Carrying a lower bound's operators from one molecule to another: one C=N bond and one lone pair of formamidine with its N1–C bond stretched to 1.60 Å

Formamidine (CH₄N₂, SMILES NC=N, with its heavy atoms numbered from the left), with its N1–C bond stretched from 1.36 to 1.60 Å. Bond lengths in Å: C–N3 1.26. We keep 6 electrons in 5 localized RHF/6-31G* orbitals, and freeze the other 18. Filled in the mean field: 1 = σ(C–N3), 2 = sp(N3), 3 = π(C–N3). Empty: 4 = π*(C–N3), 5 = σ*(C–N3).

Let a_p and b_p remove an up and a down electron from orbital p, and E_pq = a_p†a_q + b_p†b_q. Then H = Σ h_pq E_pq + ½ Σ (pq|rs) (E_pq E_rs − δ_qr E_ps) is defined by these rounded integrals, with h_pq = h_qp and (pq|rs) = (qp|rs) = (rs|pq). Any others are set to zero. That can drop small repulsion integrals. With that and the rounding, this H is only a model of the active space. Energies are in millihartree.
h11 = −3995, h22 = −3230, h33 = −3003, h44 = −2524, h55 = −2495, h12 = −168, h13 = −1, h15 = 351, h25 = 95, h34 = 371, h45 = −1
(11|11) = 842, (11|22) = 524, (11|33) = 581, (11|44) = 547, (11|55) = 738, (22|22) = 732, (22|33) = 491, (22|44) = 451, (22|55) = 526, (33|33) = 520, (33|44) = 495, (33|55) = 551, (44|44) = 522, (44|55) = 549, (55|55) = 708
(12|12) = 33, (13|13) = 74, (14|14) = 25, (15|15) = 160, (23|23) = 39, (24|24) = 36, (25|25) = 34, (34|34) = 143, (35|35) = 32, (45|45) = 42
(11|12) = −7, (11|15) = −45, (11|25) = −48, (11|34) = −30, (22|12) = 40, (22|15) = −119, (22|25) = 9, (22|34) = −147, (33|12) = 8, (33|15) = −43, (33|25) = −22, (33|34) = −52, (44|25) = −24, (44|34) = 5, (55|12) = −4, (55|15) = −39, (55|25) = −35, (55|34) = −25
(12|15) = −24, (12|25) = −15, (12|34) = −20, (13|23) = 21, (13|24) = −28, (13|35) = −4, (13|45) = 50, (14|23) = −14, (14|24) = 7, (14|35) = 28, (14|45) = 5, (15|25) = −13, (15|34) = 115, (23|24) = −35, (23|35) = −12, (23|45) = 10, (24|35) = 6, (24|45) = −17, (25|34) = −17, (35|45) = 2

E₀ is the lowest energy of this finite-basis H for 6 electrons with total spin 0. ⟨H⟩ is linear in the moments γ_pq = ⟨E_pq⟩ and Γ(pq|rs) = ⟨E_pq E_rs⟩ − δ_qr γ_ps, the spin-free one- and two-electron reduced density matrices (RDMs). As H is real, we can take the state to be real, with γ_pq = γ_qp and Γ(pq|rs) = Γ(rs|pq) = Γ(qp|sr). Minimizing ⟨H⟩ over all values of the moments that meet a chosen set of necessary conditions is a semidefinite program, and gives a lower bound (the variational 2-RDM method, or bootstrap).

Our operators are the excitations E_pq, the triplet excitations M_pq = √6 b_p†a_q, the singlet pairs S_pq = b_q a_p + b_p a_q, the triplet pairs T_pq = √6 a_q a_p, the hole pairs S† and T†, and c_p = √2 a_p and c†. The square roots only clear fractions. Averaging a state over all directions of its spin leaves γ and Γ unchanged, so we always do so, for trial states too. Then γ and Γ determine the averages of our operators' products, through ⟨a_p†a_q⟩ = γ_pq/2, ⟨a_p†b_r†b_s a_q⟩ = [2Γ(pq|rs) + Γ(ps|rq)]/6 and ⟨a_p†a_r†a_s a_q⟩ = [Γ(pq|rs) − Γ(ps|rq)]/6, and the same with a and b exchanged.

The N-representability conditions that we impose are:
- Sum rules, two for the number of electrons and one for the total spin: Σ γ_pp = 6, Σ_r Γ(pq|rr) = 5γ_pq and Σ_r Γ(pr|rq) = −γ_pq.
- The square O†O has ⟨O†O⟩ ≥ 0 for every real combination O of the operators in a chosen basis, so that their moment matrix ⟨A†B⟩ is positive semidefinite. It has a block for each type of operator, and the constant 1 counts as type E. Complete blocks give the P (S, T), Q (S†, T†) and G (E, M) conditions.

For a cubic operator O, the three-body terms cancel in the anticommutator {O†, O} = O†O + OO†, which we take as its square. So ⟨{O†, O}⟩ ≥ 0 is one more condition on the same moments (Erdahl). Cubic operators in the basis get blocks of their own, with entries ⟨{A†, B}⟩. The blocks Ec and Ma hold the products E_pq c_r (spin 1/2) and M_pq a_r (spin 3/2), and if complete they give the T2 condition. Sc and Ta hold S_pq c_r (spin 1/2) and T_pq a_r (spin 3/2), and give T1. Not all are independent, as S_pq c_r + S_qr c_p + S_rp c_q = 0.

This H is small enough to diagonalize, so we do that first. To make a trial state, we take the main kets of the exact lowest state, and optimize and round their amplitudes. This trial state, which we don't normalize, gives an upper bound. In its kets, pq creates the singlet pair a_p†b_q† + a_q†b_p†, and pp creates a_p†b_p†.
ψ = 1000|11 22 33⟩ − 163|11 22 44⟩ − 52|22 33 55⟩ − 30|15 22 34⟩ − 27|11 33 44⟩ + 24|11 22 34⟩ + 22|13 22 45⟩ − 16|11 22 55⟩ + 14|11 25 34⟩ − 14|11 33 55⟩ + 14|22 44 55⟩ − 9|22 33 44⟩ − 8|12 33 55⟩ + 5|15 22 44⟩ + 3|11 44 55⟩ + 3|12 44 55⟩ − 3|15 22 33⟩ + 3|15 33 44⟩ + 2|11 23 45⟩ − 2|11 25 44⟩
Its energy is U ≈ −12323.566, and its correlation energy, counted from its first ket, is 54. The orbitals hold 1.99, 2.00, 1.94, 0.06 and 0.02 electrons, each rounded separately. By the gap we mean U minus the lower bound, and by a gain or loss a rise or fall of the lower bound. We also use E₀ to judge our progress and decide when to stop.

We start with every linear and quadratic operator in the basis. The bound is then −12325.147.

At each step we look for single operators or small groups that would rule out the current minimizer, and shortlist them, mainly by cheap estimates that use ψ. We try each candidate by solving again, and keep the one that raises the bound most per operator. Those that we show or work through are picked afterwards: the winner, and a sample that favours large gains and violations. Choices are made before rounding, and ties or very near ties are broken arbitrarily. Gains, losses and computed bounds follow from the rounded gaps, so a very small gain or loss shows as zero. Moments, matrix entries, weights and other diagnostics are each rounded from unrounded values, so they can disagree in the last digits, or show as zero when small. Numbers are computed in floating point unless they are called proved. Proved bounds are rounded outwards, and the windows between them come from the printed numbers, as do percentages. By the minimizer we mean the optimal moments, taken near their analytic centre if they aren't unique.

The dual solution is a certificate: it writes ⟨H⟩ as the bound plus nonnegative terms, such as weighted squares. A term's slack is its value in ψ, so the slacks add up to the gap and show where the bound, or ψ, falls short. In a tight certificate, an operator's square can therefore have a large weight only if the operator nearly annihilates ψ. A certificate's split into squares isn't unique, so squares that we quote in different places can come from different splits.

Step 1. The gap is 1.581. We try 27 candidates, and show 6.
Terms with most slack, taking at most one from each block: the square of E15 + 0.91 E34 + 0.24 E43 − 0.47 + … with weight 235 has 0.41; the square of T15† + 0.62 T34† + … with weight 153 has 0.15.
The off-diagonal moments that lower the minimizer's energy most, relative to ψ, are Γ(34|34) = −0.325 (−0.315 in ψ; coefficient 143 in ⟨H⟩, counting every term with this moment), Γ(15|15) = −0.113 (−0.104 in ψ; coefficient 160 in ⟨H⟩), Γ(14|35) = 0.006 (0.015 in ψ; coefficient 56 in ⟨H⟩) and Γ(15|34) = −0.1611 (−0.1594 in ψ; coefficient 230 in ⟨H⟩).
Gains from some candidates: E31c2 and E41c5 → 0.028; E41c5 → 0.004; M11a3 and M43a4 → 0.014; M11a4, M13a5, M31a5, M32a5 and M54a5 → 0.144; M11a5, M41a4, M43a5 and M44a5 → 0.054; M22a4 and M23a5 → 0.010.
A larger group can help where its members can't. So when progress is slow, we may also add many of a block's operators at once, and repeatedly drop those that the certificate needs least. Of the groups along the way that are small enough for one step (never over 14) and keep over 15% of the gain that the pruning starts with, we take the one that gains most per operator. Blocks that are hardly violated or lack fewer than four operators are left out. A dash means that the operators added gain too little to be worth pruning, or that pruning left no such group. In block Ec the pruning starts from only 64 of the missing operators.
block | lowest eigenvalue if complete | missing operators | gain from all | group left by pruning | its gain | per operator
Ec | −0.0078 | 125 | 1.536 | E11c1, E11c2, E12c1, E15c1, E15c5, E22c1, E33c5, E34c5, E35c4, E41c4, E43c5, E44c1, E44c2, E45c3 | 0.248 | 0.018
Ma | −0.010 | 50 | 1.160 | M11a4, M12a4, M13a5, M14a5, M21a4, M23a5, M31a5, M43a4, M51a3, M51a4, M52a3, M54a5 | 0.651 | 0.054
Sc | −0.010 | 50 | 1.072 | S11c5, S13c4, S14c5, S22c5, S25c1, S33c5 | 0.245 | 0.041
We keep M11a4, M12a4, M13a5, M14a5, M21a4, M23a5, M31a5, M43a4, M51a3, M51a4, M52a3 and M54a5.

In tables, O combines the new operators, and perhaps some already in the basis, so that its square has a negative average at the minimizer.

Steps 2 to 4, showing only what we keep:
step | gap | add | O | ⟨{O†, O}⟩ | in ψ | gain
2 | 0.930 | M22a3 | M43a4 − 0.3 M22a3 − 0.12 M51a4 + 0.016 M14a5 | −0.00044 | 0.00028 | 0.046
3 | 0.884 | M22a4 | M22a4 − 0.9 M54a5 + 0.5 M11a4 | −0.00054 | 0.00016 | 0.026
4 | 0.858 | M41a2 | M31a5 − 0.2 M11a4 + 0.01 M41a2 | −0.00035 | 0.00036 | 0.057

With 15 operators added, the gap is 0.801. We stop here, because the gap is small enough. Complete blocks would leave 0.037. We try removing each cubic operator in turn, but drop none.

The sum-of-squares certificate for the conditions that we chose, rounded to rational numbers and verified in exact arithmetic, proves E₀ ≥ −12324.367. These are some of its main squares:
weight | operator | slack
273 | E15 + 0.78 E34 + 0.29 E44 − 0.86 + … | 0.37
244 | M54a5 − 0.31 M22a4 − 0.27 M11a4 + 0.1 M13a5 + … | 0.02
140 | M11a4 − 0.46 M31a5 + 0.28 M13a5 + 0.27 M22a4 + … | 0.03
66 | M12a4 + 0.4 M21a4 + 0.2 M31a5 + 0.2 M22a4 + … | 0.05
Since M31a5 takes an electron from the nearly empty σ*(C–N3), and its adjoint puts an electron into the nearly full σ(C–N3), both nearly annihilate ψ, and its square averages to only 0.0029 there.
Since M12a4 puts an electron into the nearly full σ(C–N3), and its adjoint puts an electron into the nearly full sp(N3), both nearly annihilate ψ, and its square averages to only 0.019 there.

With the trial state, we have proved −12324.367 ≤ E₀ ≤ −12323.566, a window of 0.801, or 1.5% of ψ's correlation energy. Our earlier diagonalization gave E₀ ≈ −12323.589, so the lower bound is off by 0.778 and the upper by 0.023.

The next molecule: Nitric acid (HNO₃, SMILES O[N+](=O)[O-], with its heavy atoms numbered from the left), turned about its O1–N bond so that the dihedral H–O1–N–O3 is 180° (from 0°). Bond lengths in Å: O1–N 1.39; N–O3 1.19; N–O4 1.17. We keep 6 electrons in 5 localized RHF/6-31G orbitals, and freeze the other 26. Filled in the mean field: 1 = σ(O1–N), 2 = sp(O1), 3 = π(N–O4). Empty: 4 = π*(O3–N–O4), 5 = σ*(O1–N). We choose molecules whose active orbitals, when localized, have the same pattern of σ and π bonds, if any. We number each one's orbitals to match the last as well as we can, by their integrals and mean-field density, and carry each operator over by those numbers. H now has these integrals:
h11 = −3673, h22 = −3353, h33 = −2473, h44 = −2211, h55 = −2703, h12 = −249, h15 = −150, h25 = −139, h34 = 144
(11|11) = 768, (11|22) = 561, (11|33) = 369, (11|44) = 455, (11|55) = 704, (22|22) = 912, (22|33) = 238, (22|44) = 294, (22|55) = 564, (33|33) = 621, (33|44) = 485, (33|55) = 382, (44|44) = 543, (44|55) = 469, (55|55) = 693
(12|12) = 37, (13|13) = 9, (14|14) = 21, (15|15) = 204, (24|24) = 5, (25|25) = 49, (34|34) = 139, (35|35) = 8, (45|45) = 22
(11|12) = 36, (11|15) = −4, (11|25) = 59, (11|34) = −89, (22|12) = 19, (22|15) = 174, (22|25) = −9, (22|34) = −42, (33|12) = −3, (33|15) = −82, (33|25) = 25, (33|34) = 104, (44|12) = 3, (44|15) = −111, (44|25) = 33, (44|34) = −45, (55|12) = 21, (55|15) = −5, (55|25) = 45, (55|34) = −84
(12|15) = 19, (12|25) = 38, (12|34) = −3, (13|14) = −13, (13|24) = 2, (13|35) = −7, (13|45) = 12, (14|23) = 2, (14|24) = −3, (14|35) = 11, (14|45) = −19, (15|25) = −12, (15|34) = 38, (23|45) = −2, (24|35) = −2, (24|45) = 4, (25|34) = −9, (35|45) = −11

As before, we first diagonalize H and make a trial state:
ψ = 1000|11 22 33⟩ − 149|11 22 44⟩ − 108|22 33 55⟩ − 40|11 22 34⟩ − 27|11 33 55⟩ − 22|12 33 55⟩ + 17|22 44 55⟩ + 15|13 22 45⟩ − 10|22 33 44⟩ − 9|15 22 34⟩ − 5|11 23 45⟩ + 4|11 25 33⟩ + 4|11 25 34⟩ + 4|11 44 55⟩ − 4|15 22 44⟩ + 4|22 34 55⟩ − 3|11 22 55⟩ − 3|12 33 44⟩ + 3|12 44 55⟩ − 2|11 33 44⟩
Its energy is U ≈ −12164.602, and its correlation energy, counted from its first ket, is 48. The orbitals hold 1.97, 2.00, 1.95, 0.05 and 0.03 electrons.

With the same 15 cubic operators, the bound is −12165.017 and the gap is 0.415. This is what removing some of them would lose, for the last H and for this one:
operator | loss before | loss now
M13a5 | 0.159 | 0.435
M14a5 | 0.104 | 0.020
M22a4 | 0.063 | 0.092
M23a5 | 0.104 | 0.052
M41a2 | 0.057 | 0.038
M43a4 | 0.110 | 0.156
M51a3 | 0.083 | 0.019
M51a4 | 0.123 | 0.130
M52a3 | 0.055 | 0.008
M54a5 | 0.463 | 0.200

We add nothing here, because the gap is small enough. Complete blocks would leave 0.039. We try removing each cubic operator in turn, and drop M52a3, which adds little. The gap is then 0.423.

The sum-of-squares certificate for the conditions that we chose, rounded to rational numbers and verified in exact arithmetic, proves E₀ ≥ −12165.025. These are some of its main squares:
weight | operator | slack
211 | E34 + 0.37 E15 − 0.19 E44 + 0.58 + … | 0.084
115 | E44 − 0.98 E15 + 0.98 E33 − 1.81 + … | 0.078
154 | M11a4 + 0.47 M22a4 + 0.24 M31a5 + 0.24 M43a4 + … | 0.024
104 | M54a5 − 0.64 M22a4 − 0.34 M31a5 − 0.22 M12a4 + … | 0.020
The sum E33 + E44 counts the electrons in π(N–O4) and π*(O3–N–O4) together, and that number fluctuates much less than its parts: its variance is 0.00050 in ψ, against 0.090 for E44 alone.

With the trial state, we have proved −12165.025 ≤ E₀ ≤ −12164.602, a window of 0.423, or 0.88% of ψ's correlation energy. Our earlier diagonalization gave E₀ ≈ −12164.636, so the lower bound is off by 0.389 and the upper by 0.034.

The next molecule: Sulfine (CH₂OS, SMILES C=S=O). Bond lengths in Å: C–S 1.63; S–O 1.46. We keep 6 electrons in 5 localized RHF/def2-SVP orbitals, and freeze the other 26. Filled in the mean field: 1 = σ(S–O), 2 = p(O), 3 = π(C–S). Empty: 4 = π*(C–S–O), 5 = σ*(S–O). H now has these integrals:
h11 = −3737, h22 = −2808, h33 = −2051, h44 = −1902, h55 = −2285, h15 = 298, h23 = −217, h24 = −257, h34 = 227
(11|11) = 830, (11|22) = 610, (11|33) = 326, (11|44) = 366, (11|55) = 632, (22|22) = 640, (22|33) = 273, (22|44) = 336, (22|55) = 510, (33|33) = 414, (33|44) = 393, (33|55) = 330, (44|44) = 409, (44|55) = 358, (55|55) = 550
(12|12) = 65, (13|13) = 8, (14|14) = 9, (15|15) = 147, (23|23) = 17, (24|24) = 75, (25|25) = 26, (34|34) = 109, (35|35) = 12, (45|45) = 17
(11|15) = −119, (11|23) = 52, (11|24) = 90, (11|34) = −74, (22|15) = −138, (22|23) = 33, (22|24) = 136, (22|34) = −40, (33|15) = 43, (33|23) = −7, (33|24) = −46, (33|34) = 7, (44|15) = 10, (44|23) = −7, (44|24) = −22, (44|34) = 23, (55|15) = −77, (55|23) = 36, (55|24) = 65, (55|34) = −69
(12|13) = 15, (12|14) = 5, (12|25) = −19, (12|35) = 11, (12|45) = −25, (13|14) = −5, (13|25) = 3, (13|35) = 9, (13|45) = −10, (14|25) = −14, (14|35) = −7, (14|45) = 3, (15|23) = 2, (15|24) = −74, (15|34) = −17, (23|24) = 11, (23|34) = −38, (24|34) = −20, (25|35) = 6, (25|45) = 3, (35|45) = −11

As before, we first diagonalize H and make a trial state:
ψ = 1000|11 22 33⟩ − 191|11 22 44⟩ − 105|11 33 44⟩ − 93|11 23 44⟩ − 59|22 33 55⟩ − 52|11 24 33⟩ + 33|15 24 33⟩ − 20|11 33 55⟩ + 15|15 33 44⟩ + 12|22 44 55⟩ − 11|12 33 45⟩ − 8|15 22 44⟩ + 6|11 23 55⟩ + 6|11 44 55⟩ + 6|15 22 34⟩ + 6|15 23 44⟩ + 6|33 44 55⟩ − 5|11 22 55⟩ − 4|13 22 45⟩ + 4|23 44 55⟩ − 3|22 33 44⟩ − 2|12 35 44⟩ − 2|24 33 55⟩
Its energy is U ≈ −10705.165, and its correlation energy, counted from its first ket, is 53. The orbitals hold 1.99, 1.95, 1.92, 0.13 and 0.01 electrons.

With the same 14 cubic operators, the bound is −10706.183 and the gap is 1.018. This is what removing some of them would lose, for the last H and for this one:
operator | loss before | loss now
M12a4 | 0.026 | 0.000
M13a5 | 0.435 | 0.000
M14a5 | 0.026 | 0.000
M22a3 | 0.008 | 0.025
M22a4 | 0.092 | 0.000
M51a3 | 0.022 | 0.000
M51a4 | 0.133 | 0.000

Step 1. The gap is 1.018. We try 39 candidates.
Slack in each block or other part of the certificate, leaving out any that rounds to zero: E 0.42, M 0.17, S 0.06, S† 0.11, T† 0.24, Ma 0.02.
Terms with most slack: the square of E15 − 0.42 E24 + 0.4 E33 − 0.86 + … with weight 409 has 0.20; the square of T14† − 0.96 T25† − 0.55 T35† − 0.13 T13† + … with weight 52 has 0.14.
As a check, we then solve for each operator not yet in block Ma, with these gains: M11a2 → 0.014; M11a3 → 0.002; M11a5 → 0.001; M12a3 → 0.001; M12a5 → 0.031; M13a4 → 0.013; M21a2 → 0.000; M21a3 → 0.001; M21a5 → 0.004; M22a5 → 0.001; M23a4 → 0.103; M24a5 → 0.000; M31a2 → 0.000; M31a3 → 0.000; M31a4 → 0.026; M32a3 → 0.002; M32a4 → 0.069; M32a5 → 0.001; M33a4 → 0.000; M33a5 → 0.010; M34a5 → 0.000; M41a3 → 0.015; M41a4 → 0.000; M41a5 → 0.067; M42a3 → 0.060; M42a4 → 0.009; M42a5 → 0.000; M43a5 → 0.000; M44a5 → 0.001; M51a2 → 0.001; M51a5 → 0.000; M52a3 → 0.008; M52a4 → 0.002; M52a5 → 0.016; M53a4 → 0.002; M53a5 → 0.002.
The best of these is also the best of our candidates. We keep M23a4, which takes two electrons from π(C–S) and π*(C–S–O) and puts one into p(O).

If a square averages to −v at the minimizer, forcing it up to zero should raise the bound by about kv²/2, where k is its stiffness. A new operator often gains more than that, since it allows other squares too. One extra solve gives the stiffness of every square: 1/k = gᵀ(∇²Φ)⁻¹g, where g is the gradient of that average with respect to the independent moments, and Φ = −μ Σ log det is the interior-point solver's barrier, summed over the blocks and scalar inequalities, at the central path's point with μ = gap/200.

Step 2. The gap is 0.915. We try 36 candidates, and show 10.
(a) The minimizer has Γ(23|23) = 0.0398 (0.0370 in ψ; coefficient 17 in ⟨H⟩) and γ24 = −0.0869 (−0.0839 in ψ; coefficient −514 in ⟨H⟩). For A = M23a4, B = M32a4, C = M43a4 and D = M51a3,
⟨{A†, A}⟩ = 3γ22 − 2Γ(22|33) − 2Γ(22|44) − Γ(23|32) − Γ(24|42) + Γ(33|44) − Γ(34|43) = 0.0711
⟨{A†, B}⟩ = −3Γ(23|23) = −0.1195, ⟨{B†, B}⟩ = 3γ33 − 2Γ(22|33) + Γ(22|44) − Γ(23|32) − Γ(24|42) − 2Γ(33|44) − Γ(34|43) = 0.204
⟨{A†, C}⟩ = 3γ24 − Γ(23|34) − 2Γ(24|33) − 3Γ(24|44) = −0.0410, ⟨{B†, C}⟩ = −3Γ(23|43) = 0.0549, ⟨{C†, C}⟩ = 3γ44 − Γ(33|44) − 2Γ(34|43) − 3Γ(44|44) = 0.033
⟨{A†, D}⟩ = 2Γ(14|25) + Γ(15|24) = 0.091, ⟨{B†, D}⟩ = 0, ⟨{C†, D}⟩ = 2Γ(14|45) + Γ(15|44) = 0.00, ⟨{D†, D}⟩ = 3γ55 + Γ(11|33) − 2Γ(11|55) − Γ(13|31) − Γ(15|51) − 2Γ(33|55) − Γ(35|53) = 5.69
So O = A + 0.5B + 0.4C − 0.02D has ⟨{O†, O}⟩ = −0.0043, against 0.0020 in ψ.
Adding M32a4 would give the enlarged matrix the lowest eigenvalue −0.0044, whose eigenvector's square has stiffness 10000, which suggests a gain of 0.10. It gains 0.081.
(b) The minimizer has Γ(44|55) = 0.014 (0.008 in ψ) and Γ(14|41) = −0.1328 (−0.1308 in ψ; coefficient 9 in ⟨H⟩). For A = E41c5,
⟨{A†, A}⟩ = 2γ44 + Γ(11|55) + 2Γ(14|41) − Γ(44|55) = −0.0011
So O = A has ⟨{O†, O}⟩ = −0.0011, against 0.0044 in ψ.
Adding E41c5 would give eigenvalue −0.0011 and stiffness 12000, so we expect 0.007. It gains 0.007.
(c) The minimizer has γ24 = −0.0869 (−0.0839 in ψ; coefficient −514 in ⟨H⟩) and Γ(24|24) = −0.207 (−0.195 in ψ; coefficient 75 in ⟨H⟩). For A = M23a4, B = M43a4 and C = M42a3,
⟨{A†, A}⟩ = 3γ22 − 2Γ(22|33) − 2Γ(22|44) − Γ(23|32) − Γ(24|42) + Γ(33|44) − Γ(34|43) = 0.0711
⟨{A†, B}⟩ = 3γ24 − Γ(23|34) − 2Γ(24|33) − 3Γ(24|44) = −0.0410, ⟨{B†, B}⟩ = 3γ44 − Γ(33|44) − 2Γ(34|43) − 3Γ(44|44) = 0.0334
⟨{A†, C}⟩ = 3Γ(24|24) = −0.6200, ⟨{B†, C}⟩ = Γ(23|34) − Γ(24|33) + 3Γ(24|44) = 0.300, ⟨{C†, C}⟩ = 3γ44 + Γ(22|33) − 2Γ(22|44) − Γ(23|32) − Γ(24|42) − 2Γ(33|44) − Γ(34|43) = 5.57
So O = A + 0.4B + 0.09C has ⟨{O†, O}⟩ = −0.0012, against 0.0013 in ψ.
Adding M42a3 would give eigenvalue −0.0031 and stiffness 13000, so we expect 0.062. It gains 0.073.
Gains from other candidates: M12a3 → 0.001; M13a4 → 0.008; M41a3 → 0.012; M41a5 → 0.077; M52a3 → 0.006; S22c1 and S55c1 → 0.003; S22c3, S33c2 and S44c2 → 0.040.
We keep M32a4, which takes two electrons from p(O) and π*(C–S–O) and puts one into π(C–S).

Steps 3 and 4, showing only what we keep:
step | gap | add | O | ⟨{O†, O}⟩ | in ψ | gain
3 | 0.834 | M21a5, M51a2 | M21a5 + 0.4 M31a5 − 0.02 M51a2 | −0.0014 | 0.00048 | 0.188
4 | 0.646 | M11a2, M12a5, M41a5 | M41a5 + 0.4 M11a2 + 0.3 M21a5 + 0.1 M12a5 | −0.0019 | 0.0014 | 0.143

With 7 operators added, the gap is 0.503. We stop here, because the gap is small enough. Complete blocks would leave 0.043. We try removing each cubic operator in turn, and drop M12a4, M21a4, M23a5, M41a2 and M51a4, which add little. The gap is then 0.509.

The sum-of-squares certificate for the conditions that we chose, rounded to rational numbers and verified in exact arithmetic, proves E₀ ≥ −10705.674. These are some of its main squares:
weight | operator | slack
68 | M21a5 + 0.4 M23a4 − 0.29 M11a4 + 0.28 M32a4 + … | 0.01
57 | M54a5 − 0.75 M11a4 + 0.45 M22a3 + 0.42 M23a4 + … | 0.03
41 | M22a4 − 0.56 M23a4 + 0.38 M41a5 + 0.36 M11a4 + … | 0.02
26 | M23a4 − 0.61 M11a2 + 0.58 M11a4 − 0.58 M41a5 + … | 0.03

With the trial state, we have proved −10705.674 ≤ E₀ ≤ −10705.164, a window of 0.510, or 1.0% of ψ's correlation energy. Our earlier diagonalization gave E₀ ≈ −10705.184, so the lower bound is off by 0.490 and the upper by 0.020.

Here is a summary, with the gap that each H has if we give it the final basis, or complete blocks:
molecule | gap at first | added | dropped | kept | gap then | with the final basis | with complete blocks
1 | 1.581 | 15 | 0 | 15 | 0.801 | 1.278 | 0.037
2 | 0.415 | 0 | 1 | 14 | 0.423 | 0.677 | 0.039
3 | 1.018 | 7 | 5 | 16 | 0.509 | 0.509 | 0.043